16 + 1 unequal charges on the sphere S² with the Coulomb repulsion 1/r

17 classical particles lie on the unit sphere in ℝ³: 16 of kind A with charge q = 1 and 1 of kind B with charge q = 2. A pair at chord distance r has the energy qq′ times 1/r. Enclose the lowest total energy E₀.

Bounds are rounded outwards (lower ones down, upper ones up). Unless stated otherwise, gaps come from the printed bounds.

With t = x·y = 1 − r²/2, two unit charges have f(t) = 1/(2 − 2t)^(1/2). The zonal polynomials of S² are P₁ = t, P₂ = (3t² − 1)/2, P₃ = (5t³ − 3t)/2, P₄ = (35t⁴ − 30t² + 3)/8, … By the addition theorem, Σ_ij z_i z_j P_k(t_ij) ≥ 0 for any weights z.

First take z = q. Then any h = Σ c_k P_k ≤ f with c₁, c₂, … ≥ 0 gives E₀ ≥ [324c₀ − 20h(1)]/2, as Σq = 18 and Σq² = 20. That is the Delsarte–Yudin problem for M = 81/5 ≈ 16.2 equal particles. If their low multipoles vanished, a particle's partners would have Σ t^j = M⟨t^j⟩ − 1, with the uniform average ⟨t^j⟩, that is −1, 4.4, −1, 2.24, −1, 1.3143, … The best h of degree m touches f at the nodes t of their Gauss or Radau rule, with weights w, and proves 10 Σ w f. The table uses the unrounded t and w.
m | t (w) | f(t) | lower bound
1 | −0.066 (15.2) | 0.6849 | 104.1
2 | −1 (3.74), 0.239 (11.46) | 0.5000, 0.8108 | 111.60
3 | −0.616 (7.37), 0.452 (7.83) | 0.5562, 0.9554 | 115.80
4 | −1 (1.58), −0.372 (7.4), 0.537 (6.21) | 0.5000, 0.6036, 1.039 | 117.186
5 | −0.821 (3.61), −0.175 (6.3), 0.579 (5.29) | 0.5240, 0.6523, 1.090 | 117.693
6 | −1 (0.17), −0.802 (3.56), −0.167 (6.21), 0.581 (5.26) | 0.5000, 0.5268, 0.6547, 1.092 | 117.702

A single h touches f at the same t for all pairs, whatever their charges. Instead give pairs of the kinds a and b their own h_ab = c_ab + Σ G_k[a, b] P_k ≤ f. If the matrices G_k are positive semidefinite, each multipole term T_k = ½ Σ_ij q_i q_j G_k[a_i, a_j] P_k(t_ij) is nonnegative, and E is a constant plus Σ_pairs qq′(f − h_ab) + Σ T_k. A certificate of degree 4, checked in interval arithmetic, is
h_AA = 0.8453 + 0.5704 P₁ + 0.3372 P₂ + 0.169 P₃ + 0.0567 P₄
h_AB = 0.83116 + 0.5233 P₁ + 0.2792 P₂ + 0.1174 P₃ + 0.0302 P₄
The lone B has no pair of its own, and G_k[B, B] = 0.4801, 0.2312, 0.0816, 0.0161. The G_k pass an exact positivity test, with determinants 6.2×10⁻⁶, 8.0×10⁻⁶, 7.6×10⁻⁶, 8.3×10⁻⁷. The constant is qq′c_ab for each pair, less ½q² Σ_k G_k[a, a] for each particle:
E₀ ≥ 120 × 0.8453 + 32 × 0.83116 − 8 × 1.1333 − 2 × 0.809 = 117.34872.

Semidefinite programs give the best certificates. The middle columns are the dual optimum's nearest shell with at least 0.05 partners, as t (partners), and are uncertified.
degree | A around A | A around B | lower bound | seconds
1 | −0.053 (15) | −0.115 (16) | 104.1 | 0.04
2 | 0.258 (11.3) | 0.168 (12.12) | 111.66 | 0.07
4 | 0.564 (6.06) | 0.415 (7.17) | 117.354 | 0.1
5 | 0.613 (5.02) | 0.434 (6.81) | 117.933 | 0.1
7 | 0.617 (4.87) | 0.478 (5.97) | 118.013 | 0.2
12 | 0.621 (4.75) | 0.479 (5.94) | 118.034 | 0.4
20 | 0.621 (4.75) | 0.479 (5.94) | 118.034 | 0.7

The best of 800 numerical descents (point group Cs) has its nearest pairs in these ranges (up to four in a row).
pairs | t (partners) | energy of all such pairs
A around A | 0.69 to 0.52 (4.63), 0.33 to 0.3 (0.5), 0.09 to −0.26 (5.38), −0.34 (0.25) | 94.5382
A around B | 0.53 (2), 0.47 to 0.41 (4), −0.18 (2), −0.27 to −0.29 (4) | 23.6041
So 118.034 ≤ E₀ ≤ 118.143. Relative to the correlation energy (the 33.86 saved over random positions), the gap is 1.3% with a single h of degree 6, and with matrices 41% at degree 1, 19% at 2, 2.3% at 4, 0.62% at 5, 0.38% at 7, 0.32% at 12 and 0.32% at 20.

From unrounded values, the last gap comes from f − h on AA pairs (37%), T₆ (13%), T₅ (12%), T₃ (8%) and other terms, each no larger (30% in all). In the degree-20 certificate, the top eigenvectors of G₁, G₂, …, times the charges, weight a B 1.78, 1.55, 1.26, 0.83, 0.34, −0.93 times as much as an A, against the charge ratio 2.